Building a superpotential for a power-law potential, one function at a time

In the continuum in three dimensions, H = −∇² + V(r) (ħ = 1, mass ½), with V(r) = r^(2/3). Bound the lowest level E with ℓ = 0 and with ℓ = 1 by factorizing H. Errors are relative to the kinetic energy.

Bounds are rounded outwards (lower ones down, upper ones up). Errors come from the printed numbers, unless stated otherwise.

For ℓ = 0 and any φ(r), let A = d/dr − 1/r + φ. On reduced radial functions H = A†A + L, where L = V + φ′ + 2φ/r − φ², so E ≥ inf L (Barta), as A†A ≥ 0. If the solution of Au = 0 has a finite norm and energy, it gives the upper bound ⟨L⟩. Maximizing inf L is a convex problem. Of 28 candidate terms, each step adds the one that does best and can be rounded and proved in interval arithmetic, with near ties going to the shorter formula. A few of the others, picked by rank, are compared with it, using unrounded and uncertified optima. The tables give each step's bounds, L at a few radii, and the time to round and prove the lower bound. Errors are measured from the middle of the node count's interval.

1. Alone, r^(1/3) leaves an error of 26%. Using r/√(1 + r²) instead would make it 1.2 times as large, and using r e^(−0.2r) instead would make it 1.3 times as large. With φ = 0.6r^(1/3), L = 1.4/r^(2/3) + 0.64r^(2/3) ≥ 1.893, tightest at r ≈ 1.8. Here u = r exp(−0.45r^(4/3)).
2. Adding r/√(25 + r²) removes 88% of the error. That gain would be 97% as large with r/(25 + r²), 1.6% with e^(−r) and under 1% with 1/r. With φ = 0.25r^(1/3) + 1.115r/√(25 + r²), L = 7/(12r^(2/3)) + 0.9375r^(2/3) + 3.345/√(25 + r²) − 0.5575r^(4/3)/√(25 + r²) − 1.243225r²/(25 + r²) − 1.115r²/(25 + r²)^(3/2) ≥ 2.007, tightest at r ≈ 1.2 and 3.6. Here u = r exp(−0.1875r^(4/3) − 1.115√(25 + r²)).
3. Adding r/√(1 + r²) removes 85% of the error. That gain would be 83% as large with r/(0.25 + r²), 2.3% with 1/(1 + r) and under 1% with 1/r. With φ = 0.053r^(1/3) + 1.268r/√(25 + r²) + 0.203r/√(1 + r²), φ′ = 53/(3000r^(2/3)) + 31.7/(25 + r²)^(3/2) + 0.203/(1 + r²)^(3/2) and L ≥ 2.02, tightest at r ≈ 0.35, 1.2 and 2.9.

A validated node count gives 2.0223065 < E < 2.0223066, with a kinetic energy near 0.506.
step | lower | error | upper | error | L(0.3) | L(1) | L(1.8) | L(2.9) | L(5) | time
1 | 1.893 | 26% | 2.036 | 2.7% | 3.411 | 2.040 | 1.893 | 1.990 | 2.350 | 10 ms
2 | 2.007 | 3.0% | 2.02265 | 0.068% | 2.362 | 2.011 | 2.014 | 2.012 | 2.039 | 40 ms
3 | 2.02 | 0.46% | 2.022360 | 0.011% | 2.0211 | 2.0208 | 2.0214 | 2.0201 | 2.0885 | 0.1 s

Refitting without one term multiplies the final unrounded error by 29 (r^(1/3)), 48 (r/√(25 + r²)) and 6.3 (r/√(1 + r²)). At step 3 the dual optimum (uncertified), the lowest-energy distribution that these terms can't rule out, puts probabilities 0.04, 0.52 and 0.44 at r ≈ 0.350, 1.26 and 2.89. Its ⟨r⟩ ≈ 1.94 and ⟨V⟩ ≈ 1.52 compare with the true 1.94 and 1.52.

For ℓ = 1, L = V + φ′ + 4φ/r − φ².

1. Alone, r e^(−0.2r) leaves an error of 12%. Using r^(1/3) instead would make it 1.2 times as large, and using r/√(4 + r²) instead would make it 1.3 times as large. With φ = 0.52r e^(−0.2r), L = r^(2/3) + 2.6e^(−0.2r) − 0.104r e^(−0.2r) − 0.2704r²e^(−0.4r) ≥ 2.596, tightest at r ≈ 0 and 3.3.
2. Adding r e^(−0.04r²) removes 46% of the error. That gain would be 47% as large with 1/r. With φ = r e^(−0.2r) − 0.38r e^(−0.04r²), L = r^(2/3) + 5e^(−0.2r) − 0.2r e^(−0.2r) − 1.9e^(−0.04r²) + 0.0304r²e^(−0.04r²) − r²e^(−0.4r) + 0.76r²e^(−0.04r(5 + r)) − 0.1444r²e^(−0.08r²) ≥ 2.632, tightest at r ≈ 2.7.
3. Adding r e^(−0.25r²) removes 92% of the error. That gain would be 98% as large with r/√(4 + r²). With φ = 0.969r e^(−0.2r) − 0.3526r e^(−0.04r²) − 0.082r e^(−0.25r²), φ′ = 0.1938(5 − r)e^(−0.2r) + 0.014104(2r² − 25)e^(−0.04r²) + 0.041(r² − 2)e^(−0.25r²) and L ≥ 2.6713, tightest at r ≈ 2.8.

A validated node count gives 2.67463 < E < 2.67464, with a kinetic energy near 0.669.
step | lower | error | upper | error | L(0.8) | L(1.8) | L(2.8) | L(4) | L(6) | time
1 | 2.596 | 12% | u ∉ L² | – | 2.881 | 2.737 | 2.614 | 2.628 | 3.014 | 20 ms
2 | 2.632 | 6.4% | u ∉ L² | – | 3.005 | 2.705 | 2.633 | 2.670 | 2.650 | 30 ms
3 | 2.6713 | 0.50% | u ∉ L² | – | 2.7217 | 2.6724 | 2.6713 | 2.6775 | 2.6719 | 0.1 s

At step 2 the dual optimum (uncertified), the lowest-energy distribution that these terms can't rule out, puts probabilities 0.983 and 0.017 at r ≈ 2.71 and 6.56. Its ⟨r⟩ ≈ 2.78 and ⟨V⟩ ≈ 1.97 compare with the true 2.90 and 2.01.